Onsager's bound for 36 ions in a round harmonic trap

36 classical point ions move in three dimensions: 6 of kind A (charge q = 3, stiffness s = 1) and 30 of kind B (charge q = 1, stiffness s = 8). A pair at distance r has the energy qq′/r, and the trap gives each particle qsρ²/2, where ρ is its distance from the centre. Enclose the lowest energy E₀.

Bounds are rounded outwards (lower ones down, upper ones up). Percentage gaps come from the printed bounds.

Onsager's idea is to smear each charge over a ball of radius a. By Newton's theorem that can only lower the repulsions, and it adds the self-energy 3q²/(5a). The result is a charged fluid, whose energy is convex in its density, so it can't lie below the fluid's equilibrium.

The fluid. A layer that encloses the charge y balances at ρ³ = y/s, and adds (3/2)(sy²)^(1/3) per unit charge, whose integral is 0.9(sy⁵)^(1/3). Stiffer kinds lie inside, with empty gaps between them.
kind | y | ρ | energy
B | 0 to 30 | 0 to 1.554 | 521.36
A | 30 to 48 | 3.107 to 3.634 | 309.89
The total is 831.25.

Smearing also raises a particle's trap energy by (3/10)qsa². The two costs are least at a³ = q/s, when the ball has the fluid's density, and then total 0.9q²/a. The table uses the unrounded a.
kind | a | cost each | cost in all
A | 1.4422 | 5.61623 | 33.70
B | 0.5 | 1.8 | 54.00
Subtracting 87.70 gives E₀ ≥ 743.5.

The best of 300 numerical descents gives 743.5 ≤ E₀ ≤ 757.4. Its particles lie at these ρ:
kind | fluid | crystal | 2a | median distance to the nearest particle of any kind
A | 3.11–3.63 | 6 at 3.27 | 2.88 | 2.20
B | 0.00–1.55 | 4 at 0.49–0.52, 26 at 1.16–1.26 | 1.00 | 0.81

Overlapping balls account for 1.1% of the gap (uncertified, from unrounded values): 98 BB pairs within 1.00, the closest at 0.78. The rest is the smeared crystal's energy above the fluid's. Relative to the correlation energy, 73.85, by which the crystal undercuts the 831.25 of the fluid, the gap is 19%. Other shapes, each at its best size, do no better:
smearing | lower bound | gap
hollow spheres | 739.1 | 25%
Gaussian clouds | 740.5 | 23%
balls of one radius, 0.688 | 721.3 | 49%

By the virial theorem the trap holds a third of E₀, so in any ground state its energy is between 247.8 and 252.5.